CN¹²⁺ at a bond length of 0.6, 5dπ state: a lower bound for an excited state, by cutting at its nodes

An electron moves around two fixed nuclei on the z axis: A, of charge 7, at z = −0.3, and B, of charge 6, at z = 0.3. Its distances are a from A and b from B. In atomic units, without the constant Coulomb energy between A and B,
  H = −∇²/2 + V, with V = −7/a − 6/b.
Use the prolate spheroidal coordinates λ = 5(a + b)/3 and μ = 5(a − b)/3, and let p = λ² − μ², so that λ ≥ 1, −1 ≤ μ ≤ 1 and V = 10μ/(3p) − 130λ/(3p). The eigenfunctions with angular momentum 1 about the axis can be taken to be (x + iy) times a function of λ times a function of μ. E is the energy of the one with two nodes in λ and one node in μ, named here by its united-atom limit. Numerically, E ≈ −3.41747 (computed). The task is to prove E ≥ −3.43 without a basis set.

With the factor x + iy taken out, 0.18p(H + 3.43) acts as the sum of
  L = −(λ² − 1)∂²/∂λ² − 4λ∂/∂λ + 0.6174λ² − 7.8λ and
  M = −(1 − μ²)∂²/∂μ² + 4μ∂/∂μ + 0.6μ − 0.6174μ².
Let F be L's eigenvalue with two nodes, and G be M's with one node. If −3.43 is replaced by a higher energy, F + G falls, because p > 0, and it vanishes at E. So the claim is that F + G ≥ 0. Numerically F ≈ −3.6847 and G ≈ 3.7394, so the two lower bounds can afford to lose 0.0547 between them.

To bound an eigenvalue with n nodes, cut the range at any n points. Vanishing there is n conditions, so by the min–max principle the eigenvalue is at least the lowest of the pieces' own lowest eigenvalues, for functions that vanish at the cuts. Nothing is lost if the cuts are at the true nodes. By Barta's inequality, a piece's lowest eigenvalue is at least the infimum of w = Lφ/φ, or Mφ/φ, for any smooth φ that is positive inside it. Take φ to be exp(−S) times a factor that vanishes at the cuts, with separate coefficients in S on each piece. Each round works on one variable, and first tries moving its cuts, if any are free to move. If there are none, or that wins back too little of the loss, it adds a term instead. The terms to try are drawn at random from a short list, with some constants sized from the computed mean of λ on its outermost piece. They are judged by the total over the pieces, since moving the cuts can share out a gain. Optimized values are only computed. The losses come from the printed numbers, as does the final percentage, which is rounded up.

A hydrogen-like 5d orbital with this energy has its radial nodes at r ≈ 0.831 and 1.84. At that distance from the axis in the midplane, λ = √(1 + 100r²/9), so first cut at λ = 2.9 and 6.2.
On 1 ≤ λ ≤ 2.9, with φ = (2.9 − λ) exp(−αλ),
  w = −α²(λ² − 1) + (4α − 7.8)λ + 0.6174λ² − 2α(λ² − 1)/(2.9 − λ) + 4λ/(2.9 − λ).
The best choice is α ≈ 0.541, for which inf w ≈ −4.47.
On 2.9 ≤ λ ≤ 6.2, with φ = (6.2 − λ)(λ − 2.9) exp(−αλ),
  w = −α²(λ² − 1) + (4α − 7.8)λ + 0.6174λ² − (2 + 36.4λ − 10λ²)/((6.2 − λ)(λ − 2.9)) + 2α(9.1 − 2λ)(λ² − 1)/((6.2 − λ)(λ − 2.9)).
The best choice is α ≈ 0.578, for which inf w ≈ −4.33.
On λ ≥ 6.2, with φ = (λ − 6.2) exp(−αλ),
  w = −α²(λ² − 1) + (4α − 7.8)λ + 0.6174λ² + 2α(λ² − 1)/(λ − 6.2) − 4λ/(λ − 6.2).
The best choice is α ≈ 0.536, for which inf w ≈ −6.20.

First cut μ at the node of the united atom's spherical harmonic, μ = 0.
On −1 ≤ μ ≤ 0, with φ = −μ exp(−αμ),
  w = 2α(1 − μ²)/μ + 4 − α²(1 − μ²) + (0.6 − 4α)μ − 0.6174μ².
The best choice is α ≈ 0.000, for which inf w ≈ 2.78.
On 0 ≤ μ ≤ 1, with φ = μ exp(−αμ),
  w = 2α(1 − μ²)/μ + 4 − α²(1 − μ²) + (0.6 − 4α)μ − 0.6174μ².
The best choice is α ≈ 0.000, for which inf w ≈ 3.98.

Round 1. The bounds lose 2.5 on F and 0.96 on G, so work on F. The lowest piece is λ ≥ 6.2. A piece's level rises as it shrinks, so adjust the cuts numerically, towards equal bounds. Rounded, the new cuts are at λ = 2.99 and 6.43, and inf w on the pieces is −4.87, −4.84 and −4.87.

Round 2. The bounds lose 1.2 on F and 0.96 on G, so work on F. An attempt to move the cuts gains little. The piece whose bound is furthest below its own computed level is λ ≥ 6.43, where the best S is about 0.53λ, for which w is 87.5, 0.0, −4.5, 18.3 and 139.8 at λ = 6.6, 7.8, 10.2, 16.2 and 28.1. Try another term in S:
  term | inf w on each piece
  1/(10 + λ) | −4.31, −4.22, −2.68
  λ³ | −4.48, −4.43, −4.87
  ln(1 + λ) | −4.26, −4.13, −2.69
On the unbounded piece, λ² or λ³ would send w to −∞, so neither is ever used there, and the last entry in such a row is just the old bound.
Keep ln(1 + λ), which has the highest total, so that S = αλ + β ln(1 + λ).

Round 3. The bounds lose 0.58 on F and 0.96 on G, so work on G. The lowest piece is −1 ≤ μ ≤ 0. A piece's level rises as it shrinks, so adjust the cut numerically, towards equal bounds. Rounded, the new cut is at μ = −0.05, and inf w on the pieces is 3.39 and 3.39.

Round 4. The bounds lose 0.58 on F and 0.35 on G, so work on F. The lowest piece is 1 ≤ λ ≤ 2.99. A piece's level rises as it shrinks, so adjust the cuts numerically, towards equal bounds. Rounded, the new cuts are at λ = 2.9 and 6.24, and inf w on the pieces is −3.913, −3.867 and −3.872.

Round 5. The bounds lose 0.23 on F and 0.35 on G, so work on G. An attempt to move the cut gains little. The piece whose bound is furthest below its own computed level is −0.05 ≤ μ ≤ 1, where the best S is about 0.1003μ, for which w is 4.00, 3.98, 3.85, 3.70 and 3.51 at μ = 0, 0.2, 0.5, 0.7 and 0.9. Try another term in S:
  term | inf w on each piece
  1/(2 − μ) | 3.7100, 3.7138
  1/(2 + μ) | 3.6860, 3.7340
  ln(1 + μ²) | 3.6700, 3.6924
  μ³ | 3.6850, 3.7040
  μ² | 3.7214, 3.7530
Keep μ², which has the highest total, so that S = αμ + βμ².

Round 6. The bounds lose 0.23 on F and 0.018 on G, so work on F. An attempt to move the cuts gains little. The piece whose bound is furthest below its own computed level is λ ≥ 6.24, where the best S is about 0.7857λ − 2.63 ln(1 + λ), for which w is 35.84, −2.66, −3.64, 0.94 and 12.48 at λ = 6.4, 7.7, 10.1, 16.1 and 27.9. Try another term in S:
  term | inf w on each piece
  λ³ | −3.904, −3.827, −3.872
  1/(1 + λ) | −3.908, −3.827, −2.981
  1/λ | −3.910, −3.832, −2.966
  λ² | −3.906, −3.825, −3.872
  1/(10 + λ) | −3.907, −3.823, −3.835
Keep 1/λ, which has the highest total, so that S = αλ + β ln(1 + λ) + γ/λ.

Round 7. The bounds lose 0.23 on F and 0.018 on G, so work on F. The lowest piece is 1 ≤ λ ≤ 2.9. A piece's level rises as it shrinks, so adjust the cuts numerically, towards equal bounds. Rounded, the new cuts are at λ = 2.847 and 6.13, and inf w on the pieces is −3.6984, −3.6996 and −3.6993.

The bounds are now about −3.6996 and 3.7214, whose sum is safely positive. So it is enough to prove F ≥ −3.71 and G ≥ 3.71. On each piece, try subsets of the terms, and keep the fewest that leave room for rounding. Round their coefficients one at a time, optimizing the rest again. With these rounded coefficients, each piece's inequality is one for a polynomial on an interval, and is proved by Bernstein subdivision:
  1 ≤ λ ≤ 2.847: φ = (2.847 − λ) exp(−S) with S = 1.24λ − 1.82 ln(1 + λ) gives w ≥ −3.71
  2.847 ≤ λ ≤ 6.13: φ = (6.13 − λ)(λ − 2.847) exp(−S) with S = 0.7894λ − 1.03 ln(1 + λ) + 0.2/λ gives w ≥ −3.71
  λ ≥ 6.13: φ = (λ − 6.13) exp(−S) with S = 0.756λ − 1.23 ln(1 + λ) + 9/λ gives w ≥ −3.71
  −1 ≤ μ ≤ −0.05: φ = (−0.05 − μ) exp(−S) with S = 0.095μ − 0.044μ² gives w ≥ 3.71
  −0.05 ≤ μ ≤ 1: φ = (0.05 + μ) exp(−S) with S = 0.1μ − 0.05μ² gives w ≥ 3.71
Hence F + G ≥ 0, and E ≥ −3.43, which is within 0.37% of the computed E.